The ground-state spin of Cr₆Mn₅ as a polyhedron of 4 triangles, 2 quadrilaterals, 2 pentagons and 1 hexagon

Sites 1, 4, 5, 6, 8, 9 are Cr³⁺ (s = 3/2); sites 2, 3, 7, 10, 11 are Mn²⁺ (s = 5/2). H = Σ J Sᵢ·Sⱼ over 18 bonds (model values, cm⁻¹):
J = 12 on 1–2, 3–4, 6–11, 8–10
J = 4 on 1–7, 1–9, 2–9, 3–5, 4–5, 4–7, 5–6, 5–11, 6–7, 7–8, 8–9, 9–10
J = 2 on 2–3, 10–11
Without diagonalizing, which total spin from 1/2 to 43/2 has the least energy E(S)? M is the total Sᶻ.

Bounds are rounded outwards (lower ones down, upper ones up) unless marked “about”. Differences and the percentage come from the printed bounds.

Lieb–Mattis fails on the loop 1–2–9–1, with its 3 antiferromagnetic bonds. A best collinear state turns 2, 3, 7, 10, 11 down and frustrates 1–9, 2–3, 4–5, 5–6, 8–9, 10–11, for an energy −361 + 2×61 = −239 and |M| = 7/2. A matrix-product state certifies E(5/2) ≤ −325.45. Any sector with a lower bound above that is out.

Split H − 20M into solvable pieces, whose minima add up to a lower bound. S(A) sums the spins on the sites A, and a ⊗ b → c gives the sizes of two spins and of their sum. M′ is a piece's own M:
  6.5 S₁·S₂ − 5M′ is least at 3/2 ⊗ 5/2 → 1: 6.5×(−5.25) − 5×1 = −39.125; likewise S₃·S₄, S₆·S₁₁ and S₈·S₁₀
  2.5 S₁·S₇ − 5M′ is least at 3/2 ⊗ 5/2 → 1: 2.5×(−5.25) − 5×1 = −18.125; likewise S₄·S₇, S₆·S₇ and S₇·S₈
  2 S₂·S₃ − 5M′ is least at 5/2 ⊗ 5/2 → 2: 2×(−5.75) − 5×2 = −21.5; likewise S₁₀·S₁₁
  1.5 S₁·S(2,7) is least at 3/2 ⊗ 5 → 7/2: 1.5×(−9) = −13.5; likewise S₄·S(3,7), S₆·S(7,11) and S₈·S(7,10)
  2 S(1,2,9)² − 10M′ is least at spin 3/2: 2×3.75 − 10×(3/2) = −7.5; likewise S(3,4,5)², S(5,6,11)² and S(8,9,10)²
Bonds in several pieces get their full J: 6.5 + 4 + 1.5 = 12 on 1–2; 2.5 + 1.5 = 4 on 1–7 (and bonds equivalent by symmetry). The pieces' fields total 10 + 2×5 = 20 on 1, 2, 3, 4, 6, 8, 10, 11; 2×10 = 20 on 5, 9; 4×5 = 20 on 7. Subtract the squares' s(s+1) terms, 130. The sum is −4×39.125 − 4×18.125 − 2×21.5 − 4×13.5 − 4×7.5 − 130 = −486, so at M = S, E(S) ≥ −486 + 20S. That reaches −325.45 at S ≈ 8.03, and excludes S ≥ 17/2.

A moment bound minimizes ⟨H⟩ requiring only ⟨O†O⟩ ≥ 0 for spin polynomials O of a given degree (at degree 3, scalars and vectors on connected sites), and that S² acts as S(S+1) in the moments used. Optimality adds two facts about a sector's lowest state: ⟨[H, Sᵢ·Sⱼ×Sₖ]⟩ = 0, and ⟨[O, [H, O]]⟩ ≥ 0 for O = Σ c Sᵢ·Sⱼ. Certified bounds on E(S) (costs are for S = 5/2), with a dash where one wasn't run:
S | multiplets | degree 1 (18 moments, <0.1 s) ≥ | degree 2 (436, 0.4 s) ≥ | + optimality (436, 0.7 s) ≥ | + degree 3 (2309, 6 s) ≥ | trial ≤
1/2 | 109,380 | −382.35 | −323.74 | – | – | –
3/2 | 205,939 | −386.24 | −328.70 | −327.76 | −325.24 | −324.11
5/2 | 279,226 | −387.19 | −329.70 | −328.93 | −326.55 | −325.45
7/2 | 322,945 | −385.52 | −327.37 | −326.75 | −324.39 | −323.39
9/2 | 335,760 | −381.30 | −322.29 | – | – | –
11/2 | 320,985 | −374.50 | −314.62 | – | – | –
13/2 | 285,354 | −365.07 | −304.35 | – | – | –
15/2 | 237,272 | −352.92 | −291.44 | – | – | –
The spins not listed are already excluded.

Degree 1 removes none; degree 2 removes S = 1/2 and 9/2 to 15/2; optimality removes none; degree 3 removes S = 3/2 and 7/2. E(5/2) is enclosed to 1.1 cm⁻¹ (0.34% of 325.45). So the ground state has S = 5/2, and not the collinear 7/2. The lowest level of another spin lies between −325.24 + 325.45 = 0.21 and −324.11 + 326.55 = 2.44 cm⁻¹ higher. In H − hM, no higher spin crosses before h = −324.39 + 325.45 = 1.06 cm⁻¹, about 1.1 T at g = 2 (0.9337 cm⁻¹ per tesla).

Uncertified mean ⟨Sᶻᵢ⟩ at M = S = 5/2 in the last relaxation (trial state in brackets): −0.68 (−0.67) on {1,4,6,8}, 0.88 (0.88) on {2,3,10,11}, −0.25 (−0.27) on {5,9}, 2.20 (2.19) on {7}. Over all sites they add up to M, apart from rounding.